Nine impenetrable particles of unequal masses

Point particles of masses 1, 4, 1, 2, 2, 2, 4, 3 and 3 keep that order in a hard box of length 1. H = −Σ(1/mᵢ)∂ᵢ², and ψ vanishes at every contact, so this is a billiard in a 9-simplex. Bound its ground energy E, in units of π².

Bounds are rounded outwards (lower ones down, upper ones up). Percentages come from the printed bounds.

Equal masses m are free fermions with E = 285/m, and adding mass lowers E, so 285/4 ≤ E ≤ 285.

Let s₀, …, s₉ be the gaps. Their product φ is positive, and its local energy Hφ/φ, whose minimum is a lower bound (Barta), is 2/(s₀s₁) + 1/(2s₁s₂) + 2/(s₂s₃) + 1/(s₃s₄) + 1/(s₄s₅) + 1/(s₅s₆) + 1/(2s₆s₇) + 2/(3s₇s₈) + 2/(3s₈s₉). Apply AM–GM with the weights (8, 2, 7, 4, 4, 5, 3, 4, 5)/42. The resulting monomial is least at s = (8, 10, 9, 11, 8, 9, 8, 7, 9, 5)/84, so π²E ≥ 8×42³/(5⁵·7¹⁴·8⁴²·9²⁷·10¹⁵·11¹¹·12⁷·15⁵)^(1/42), or E ≥ 88.57.

Dropping the kinetic energy of every (k + 1)-th particle turns it into a wall that may stand anywhere. A block between walls costs e/length², and by Hölder the blocks together cost at least (Σ∛e)³. Unequal blocks are triangles and tetrahedra, certified by finite elements. Their e and all cube roots are rounded down.

k | frozen particles | blocks' masses and e | cost
1 | 1, 3, 5, 7, 9 | (4) 1/4; (2) 1/2; (2) 1/2; (3) 1/3 | (0.629 + 0.793 + 0.793 + 0.693)³ ≥ 24.59
1 | 2, 4, 6, 8 | (1) 1; (1) 1; (2) 1/2; (4) 1/4; (3) 1/3 | (1 + 1 + 0.793 + 0.629 + 0.693)³ ≥ 69.68
2 | 1, 4, 7 | (4, 1) 2.812; (2, 2) 5/2; (3, 3) 5/3 | (1.411 + 1.357 + 1.185)³ ≥ 61.77
2 | 2, 5, 8 | (1) 1; (1, 2) 3.643; (2, 4) 1.821; (3) 1/3 | (1 + 1.538 + 1.221 + 0.693)³ ≥ 88.23
2 | 3, 6, 9 | (1, 4) 2.812; (2, 2) 5/2; (4, 3) 1.450 | (1.411 + 1.357 + 1.131)³ ≥ 59.27
3 | 1, 5, 9 | (4, 1, 2) 7.369; (2, 4, 3) 5.043 | (1.945 + 1.714)³ ≥ 48.98
3 | 2, 6 | (1) 1; (1, 2, 2) 9.163; (4, 3, 3) 4.237 | (1 + 2.092 + 1.618)³ ≥ 104.4
3 | 3, 7 | (1, 4) 2.812; (2, 2, 2) 7; (3, 3) 5/3 | (1.411 + 1.912 + 1.185)³ ≥ 91.61
3 | 4, 8 | (1, 4, 1) 10.34; (2, 2, 4) 5.629; (3) 1/3 | (2.178 + 1.778 + 0.693)³ ≥ 100.4

Each particle moves in k of its k + 1 rows, so E ≥ 24.59 + 69.68 ≥ 94.27, E ≥ (61.77 + 88.23 + 59.27)/2 ≥ 104.6 and E ≥ (48.98 + 104.4 + 91.61 + 100.4)/3 ≥ 115.1. From above, try Πsᵃ, with a power a for each gap.

gap | adjacent Σ1/m | a | Σ(1/m)/(2a − 1) | mean s
s₀ | 1 | 3/2 | 1/2 | 4/38 = 0.105
s₁ | 1 + 1/4 = 5/4 | 3/2 | 5/8 | 4/38 = 0.105
s₂ | 1/4 + 1 = 5/4 | 3/2 | 5/8 | 4/38 = 0.105
s₃ | 1 + 1/2 = 3/2 | 7/4 | 3/5 | 4.5/38 = 0.118
s₄ | 1/2 + 1/2 = 1 | 3/2 | 1/2 | 4/38 = 0.105
s₅ | 1/2 + 1/2 = 1 | 3/2 | 1/2 | 4/38 = 0.105
s₆ | 1/2 + 1/4 = 3/4 | 5/4 | 1/2 | 3.5/38 = 0.092
s₇ | 1/4 + 1/3 = 7/12 | 5/4 | 7/18 | 3.5/38 = 0.092
s₈ | 1/3 + 1/3 = 2/3 | 5/4 | 4/9 | 3.5/38 = 0.092
s₉ | 1/3 | 1 | 1/3 | 3/38 = 0.079

With Σ(2a + 1) = 38 and the fourth column's sum, Dirichlet's integral gives π²E ≤ 37×36×(301/60)/4. A polynomial factor improves on it:

degree | terms | E ≤ | excess over 115.1 | time
0 | 1 | 169.3 | 47% | 8 ms
1 | 10 | 168.3 | 46% | 9 ms
2 | 55 | 154.0 | 34% | 10 ms
3 | 220 | 150.7 | 31% | 0.1 s

So 115.1 ≤ E ≤ 150.7, where the lower bound is that of k = 3. The last trial state has the mean gaps (0.103, 0.110, 0.112, 0.121, 0.105, 0.105, 0.094, 0.087, 0.090, 0.073).